Casimir bounds for Fe₈ as a pair of butterflies linked at the wing tips

Sites 1, 2, 5, 7, 8 are Fe³⁺ (s = 5/2); sites 3, 4, 6 are Fe²⁺ (s = 2). H = Σ J Sᵢ·Sⱼ over 12 bonds (model values, cm⁻¹):
J = 40 on 5–7, 5–8
J = 30 on 1–2
J = 20 on 3–7, 4–8, 5–6
J = 10 on 1–3, 1–4, 2–3, 2–4, 6–7, 6–8
Bound E₀, the lowest of its 972,000 energies, by splitting H into solvable pieces.

Bounds are rounded outwards (lower ones down, upper ones up). Gaps, the slack and its shares come from the printed numbers.

If H is a sum of pieces, E₀ is at least the sum of their lowest eigenvalues. S(A) sums the spins on the sites A, so S(A)² = Σ s(s+1) + 2Σ Sᵢ·Sⱼ. Two such spins of sizes a and b, coupled to c (written a ⊗ b → c), have S(A)·S(B) = [c(c+1) − a(a+1) − b(b+1)]/2. Images are under the 4 symmetries generated by (3 4)(7 8) and (1 2).

Minimizing each bond, E₀ ≥ −30×(5/2)×(5/2 + 1) − 6×10×2×(5/2 + 1) − 3×20×2×(5/2 + 1) − 2×40×(5/2)×(5/2 + 1) = −1802.5. That would need S₅·S(6,7,8) = −7 − 2×8.75 = −24.5, below its minimum −20.

A star is a site with some of its neighbours. A linear program shares the couplings among stars:
  10 S₁·S(2,3,4) ≥ −10×(5/2)×(13/2 + 1) = −187.5; likewise S₂·S(1,3,4)
  20 S₅·S(6,7,8) ≥ −20×(5/2)×(7 + 1) = −400
  10 S₇·S(3,5,6) ≥ −10×(5/2)×(13/2 + 1) = −187.5; likewise S₈·S(4,5,6)
  10 S₇·S(3,5) ≥ −10×(5/2)×(9/2 + 1) = −137.5; likewise S₈·S(4,5)
  10 S₁·S₂ ≥ −10×(5/2)×(5/2 + 1) = −87.5
Pairs in several pieces get their full J: 3×10 = 30 on 1–2; 2×10 = 20 on 3–7; 20 + 2×10 = 40 on 5–7 (and pairs equivalent by symmetry). So E₀ ≥ −2×187.5 − 400 − 2×187.5 − 2×137.5 − 87.5 = −1512.5. No weights do better: ⟨Sᵢ·Sⱼ⟩ = −8.75 on 1–2; −5 on 1–3, 1–4, 2–3, 2–4, 5–6, 6–7, 6–8; −6.25 on 3–7, 4–8; −7.5 on 5–7, 5–8 obeys all such inequalities at this energy. But it makes S(1,2,3)² = 23.5 + 2×(−8.75 − 2×5) = −14, below its minimum 0.

Adding triangles:
  5 S(1,2,3)² ≥ 0; likewise S(1,2,4)²
  10 S₅·S(7,8) ≥ −10×(5/2)×(5 + 1) = −150
  5 S(5,6,7)² ≥ 0; likewise S(5,6,8)²
  20 S₇·S(3,5) ≥ −20×(5/2)×(9/2 + 1) = −275; likewise S₈·S(4,5)
  10 S₁·S₂ ≥ −10×(5/2)×(5/2 + 1) = −87.5
Pairs in several pieces get their full J: 3×10 = 30 on 1–2; 2×10 = 20 on 5–6; 20 + 2×10 = 40 on 5–7 (and pairs equivalent by symmetry). Subtract the squares' s(s+1) terms, 40×8.75 + 20×6 = 470. So E₀ ≥ −150 − 2×275 − 87.5 − 470 = −1257.5. Bicliques such as S(1,2)·S(3,4) gain nothing.

S(A)², S(B)² and S(A)·S(B) commute, so mixed pieces are solvable too, bonded or not:
  10 S(1,2)·S(3,4) + 15 S(1,2)² is least at 1 ⊗ 4 → 3: 10×(−5) + 15×2 = −20
  20 S₅·S(6,7,8) + 5 S(6,7,8)² is least at 5/2 ⊗ 5 → 5/2: 20×(−15) + 5×30 = −150
  20 S₇·S(3,5) ≥ −20×(5/2)×(9/2 + 1) = −275; likewise S₈·S(4,5)
  −10 S₇·S₈ ≥ −10×(5/2)×(5/2) = −62.5
Pairs in several pieces get their full J: 2×20 = 40 on 5–7; 10 − 10 = 0 on 7–8 (and pairs equivalent by symmetry). Subtract the squares' s(s+1) terms, 40×8.75 + 5×6 = 380. So E₀ ≥ −20 − 150 − 2×275 − 62.5 − 380 = −1162.5.

Any state's mean energy bounds E₀ from above. A collinear state with 2, 3, 4, 5 down frustrates 2–3, 2–4, 6–7, 6–8 and gives −2×250 − 187.5 − 3×100 − 2×50 + 4×50 = −887.5. In a coupled state Sᵢ acts as gᵢS(A) (projection theorem), with g = 1 at first. Joining A to B adds the energy K times the product S(A)·S(B), where K = Σ J gᵢgⱼ over the bonds between them:
  Align S(3,4) to 4: g = 1/2.
  Align S(7,8) to 5: g = 1/2.
  S₁ with S₂, 5/2 ⊗ 5/2 → 1: product (2 − 8.75 − 8.75)/2 = −7.75, K = 30, energy −232.5; g scales by 1/2 and 1/2.
  S(1,2) with S(3,4), 1 ⊗ 4 → 3: product (12 − 2 − 20)/2 = −5, K = 4×10×(1/2)×(1/2) = 10, energy −50; g scales by (2 − 5)/12 = −1/4 and 5/4.
  S(1,2,3,4) with S₅, 3 ⊗ 5/2 → 11/2: product (35.75 − 12 − 8.75)/2 = 7.5, K = 0, energy 0; g scales by (12 + 7.5)/35.75 = 6/11 and 5/11.
  S(1…5) with S(7,8), 11/2 ⊗ 5 → 1/2: product (0.75 − 35.75 − 30)/2 = −32.5, K = 2×20×(15/44)×(1/2) + 2×40×(5/11)×(1/2) = 25, energy −812.5; g scales by (35.75 − 32.5)/0.75 = 13/3 and −10/3.
  S(1…5,7,8) with S₆, 1/2 ⊗ 2 → 3/2: product (3.75 − 0.75 − 6)/2 = −1.5, K = 20×(65/33) + 2×10×(−5/3) = 200/33, energy −100/11.
So E₀ ≤ −232.5 − 50 − 812.5 − 100/11 = −12145/11, with S = 3/2.

method | certified E₀ | relative gap to −1123.0
12 bonds | ≥ −1802.5 | 61%
+ 32 stars | ≥ −1512.5 | 35%
+ 4 triangles | ≥ −1257.5 | 12%
+ 2 bicliques | ≥ −1257.5 | 12%
5 pieces as above | ≥ −1162.5 | 3.5%
SDP, ⟨O†O⟩ ≥ 0 for O linear in the spins (14 moments, <0.1 s) | ≥ −1307.4 | 16%
SDP, O quadratic (168 moments, <0.1 s) | ≥ −1128.0 | 0.45%
collinear | ≤ −887.5 | 21%
coupled | ≤ −1104.0 | 1.7%
matrix-product state (61 multiplets kept, S = 3/2, 1 s) | ≤ −1123.0 | 0

Uncertified ⟨Sᵢ·Sⱼ⟩, averaged over images, in the matrix-product state (coupled state in brackets): −7.75 (−7.75) on 1–2, −1.22 (−1.25) on 1–3, −6.04 (−5.54) on 3–7, −1.44 (−2.95) on 5–6, −7.18 (−7.39) on 5–7, 0.15 (2.50) on 6–7. The last split's slack, −1123 + 1162.5 = 39.5, divides among its pieces by how far their means in that state (from unrounded correlations) exceed their minima:
piece | mean | minimum | share with images
20 S₇·S(3,5) | −264.4 | −275 | 54%
20 S₅·S(6,7,8) + 5 S(6,7,8)² | −136 | −150 | 35%
−10 S₇·S₈ | −59.3 | −62.5 | 8%
10 S(1,2)·S(3,4) + 15 S(1,2)² | −18.9 | −20 | 3%